Two-dimensional H₂⁺ at a bond length of 1 in a trap, odd in z: a lower bound from the local energy, built term by term

An electron moves in the xz plane around two fixed nuclei on the z axis: A, of charge 1, at z = −0.5, and B, of charge 1, at z = 0.5. Its distances are a from A, b from B and r from the origin. A harmonic trap of frequency 1.5 is centred on the origin. E is the lowest level that is odd in z. In atomic units, without the constant Coulomb energy between A and B,
  H = −∇²/2 + V, with V = −1/a − 1/b + 9r²/8.
A large variational calculation gives E ≈ −1.24716 (computed). The task is to prove a lower bound without a basis set.

Use the elliptic coordinates λ = a + b and μ = a − b, and let p = λ² − μ², so that λ ≥ 1, −1 ≤ μ ≤ 1 and V = 9(−1 + λ² + μ²)/32 − 4λ/p. The lowest state is unique and has no nodes beyond those that its symmetry forces, so it is χ times a function of λ and μ that is even in μ, where χ = z. As ∇²χ = 0, ∇²(χf) = χΔf, where Δf = ∇²f + 2∇χ·∇f/χ. Then
  |∇λ|² = 4(λ² − 1)/p, |∇μ|² = 4(1 − μ²)/p, ∇λ·∇μ = 0, Δλ = 12λ/p − 8/(λp), Δμ = 8/(μp) − 12μ/p.

The local energy of φ = χ exp(−S) is
  W = Hφ/φ = V + ΔS/2 − |∇S|²/2.
For any state ψ of this form, integration by parts gives ⟨ψ|H − W|ψ⟩ = ∫|∇ψ − ψ∇φ/φ|²/2 ≥ 0, so E ≥ inf W (Barta's inequality). Here S must be finite inside the region. It may have cusps, but no kink across a line, which would add a delta function to W. W is concave in the coefficients of S, so optimizing them is a convex problem with one constraint for each configuration, and only a few constraints are active. Adding a multiple of f to S changes W at the rate Δf/2 − ∇S·∇f. It can raise the best bound by at most its coefficient times the sum of these rates, weighted by the active constraints' Lagrange multipliers. Limits are for ε → 0⁺. Where W diverges, the constraint is that its leading coefficient is not negative, and the rates are those of that coefficient. The rates use the printed coefficients. Multipliers and optimized values are only computed. The multipliers add up to 1, apart from those where W diverges, and negligible ones are left out. “Proved” means that W ≥ the bound, with its denominators cleared, was verified rigorously for all configurations by Bernstein subdivision. Proved bounds are rounded down, and the gaps and their percentages come from the bounds and E as printed.

Start with S = αλ, for which
  W = −4α/(λp) − 2α²(λ² − 1)/p + 9(−1 + λ² + μ²)/32 + 2(3α − 2)λ/p.
With α = 2, E ≥ −3.05 is proved, which leaves a gap of 1.8 to the computed E.
At the optimum, the active constraints are:
  (1) λ = 2.4, μ = 1 (on the axis, 0.70 from B): W = −2α² + 955α/357 − 2361/5950, multiplier 1
  (2) λ = 1 + ε, μ = 1 (at B): εW → α − 2, multiplier 5.4
Constraint (1) lies on μ = 1, where
  W = −2α² + 9λ²/32 − 4α/(λ(λ² − 1)) + 2(3α − 2)λ/(λ² − 1).

Each new term comes from a scan of simple ones, with constants sized from the variational wave function. Every candidate in turn is added, with all the coefficients roughly optimized, and one is picked by how much of the gap it closes, with a penalty for a long Δf. The other candidates shown are sampled afterwards, favouring those that gain, but leaving out any that beat it or nearly tie. Pairs of the candidates shown are tried too, though some may be skipped. A pair is kept only if it looks clearly better than those tried that include the term picked and have no tiny coefficient. The search also tries dropping a term that it added earlier, or changing any constant in it. These tries are reported only when they are adopted.

Round 1. About 40 candidates are tried for a term βf, including these:
  f = ln(λ² + μ²), Δf = 16(1 + λ² + μ²)/(λ² + μ²)².
  f = μ⁴, Δf = 16(5μ² − 6μ⁴)/p.
  f = μ²/λ², Δf = 8(3/λ² − μ²/λ⁴ − 4μ²/λ²)/p.
  f = 1/λ, Δf = −4/(λp).
With all the coefficients optimized again:
  f | rates at (1), (2) | weighted sum | best β | bound
  ln(λ² + μ²) | −4.3, 0 | −4.3 | −0.15 | −2.42
  μ⁴ | −1.7, −4 | −23 | −0.054 | −2.05
  μ²/λ² | 0.99, −4 | −21 | −0.083 | −1.65
  1/λ | 1.2, −1 | −4.2 | −0.38 | −1.96
Keep μ²/λ², so that S = αλ + βμ²/λ².
With β = −0.083 and α = 1.67, E ≥ −1.66 is proved, which leaves a gap of 0.41.
At the optimum, the active constraints are:
  (1) λ = 2.04, μ = 1 (on the axis, 0.52 from B): multiplier 0.61
  (2) λ = 1, μ = 0 (between A and B, in the midplane): W = 2α + 12β − 4, multiplier 0.39
  (3) λ = 1 + ε, μ = 1 (at B): εW → α − 4β − 2, multiplier 1.4

Round 2. About 35 candidates are tried for a term γf, including these:
  f = ln(5 + λ²μ²), Δf = 8(15 + λ²μ²)/(5 + λ²μ²)².
  f = ln(0.5 + λ²μ²), Δf = 16(3 + 2λ²μ²)/(1 + 2λ²μ²)².
  f = 1/λ², Δf = −8/(λ⁴p).
  f = μ²/λ, Δf = 12(2/λ − 3μ²/λ)/p.
  f = μ⁶, Δf = 24(7μ⁴ − 8μ⁶)/p.
With all the coefficients optimized again:
  f | rates at (1), (2), (3) | weighted sum | best γ | bound
  ln(5 + λ²μ²) | −2.1, 2.4, 0 | −0.35 | −0.084 | −1.63
  ln(0.5 + λ²μ²) | −4.9, 24, 0 | 6.4 | 0.018 | −1.61
  1/λ² | 1.5, −4, −2 | −3.4 | −0.050 | −1.53
  μ²/λ | 0.69, 12, −3 | 0.90 | 0.064 | −1.60
  μ⁶ | −3.8, 0, −6 | −11 | −0.0029 | −1.63
Keep 1/λ², so that S = αλ + βμ²/λ² + γ/λ².
With γ = −0.05, β = −0.078 and α = 1.605, E ≥ −1.54 is proved, which leaves a gap of 0.29.
At the optimum, the active constraints are:
  (1) λ = 1.82, μ = 1 (on the axis, 0.41 from B): multiplier 0.61
  (2) λ = 1, μ = 0 (between A and B, in the midplane): W = 2α + 12β − 4γ − 4, multiplier 0.2
  (3) λ = 1.1, μ = 1 (on the axis, 0.050 from B): multiplier 0.19

Round 3. About 35 candidates are tried for a term δf, including these:
  f = μ⁶.
  f = λμ⁴, Δf = 4(20λμ² − 2μ⁴/λ − 21λμ⁴)/p.
  f = λμ², Δf = 4(6λ − 2μ²/λ − 5λμ²)/p.
  f = μ⁴/λ, Δf = 20(4μ²/λ − 5μ⁴/λ)/p.
  f = ln(4 + μ) + ln(4 − μ), Δf = −8(48 − 65μ² + 2μ⁴)/((λ² − μ²)(μ² − 16)²).
  f = μ²/(0.5 + μ²), Δf = −48(2μ² − 1)/((1 + 2μ²)³(λ² − μ²)).
  f = λ/(5 + λ), Δf = (−8/(λ(5 + λ)) + 12λ/(5 + λ) + 4(4 − 5λ²)/(5 + λ)² + 8(λ³ − λ)/(5 + λ)³)/p.
With all the coefficients optimized again:
  f | rates at (1), (2), (3) | weighted sum | best δ | bound
  μ⁶ | −5.2, 0, −57 | −14 | −0.0097 | −1.439
  λμ⁴ | −9.1, 0, −35 | −12 | −0.017 | −1.382
  λμ² | −6.0, 12, −14 | −3.9 | −0.035 | −1.397
  μ⁴/λ | −0.39, 0, −37 | −7.3 | −0.027 | −1.462
  ln(4 + μ) + ln(4 − μ) | 0.12, −0.75, 1.3 | 0.17 | 1.3 | −1.333
  μ²/(0.5 + μ²) | −0.38, 24, −4.2 | 3.8 | 0.011 | −1.514
  λ/(5 + λ) | −0.366, 0.278, 0.842 | −0.0077 | −0.92 | −1.525
Keep ln(4 + μ) + ln(4 − μ), so that S = αλ + βμ²/λ² + γ/λ² + δ(ln(4 + μ) + ln(4 − μ)).
With δ = 1.31, γ = −0.13, β = 0 and α = 1.573, E ≥ −1.337 is proved, which leaves a gap of 0.090.

So far, S = 1.573λ − 0.13/λ² + 1.31(ln(4 + μ) + ln(4 − μ))
gives E ≥ −1.337. The gap is 5.0% of the first one. Optimized, all the terms give −1.333, and leaving out one that was added earlier would give:
  without μ²/λ²: −1.333
  without 1/λ²: −1.63

The search went further. Those steps are left out, as each gained little or was not proved, but they did lead to a better bound. The best one proved is E ≥ −1.323, which leaves a gap of 0.076, and comes from
  S = 1.569λ − 0.13/λ² + 1.28(ln(4 + μ) + ln(4 − μ)) − 0.002μ⁴.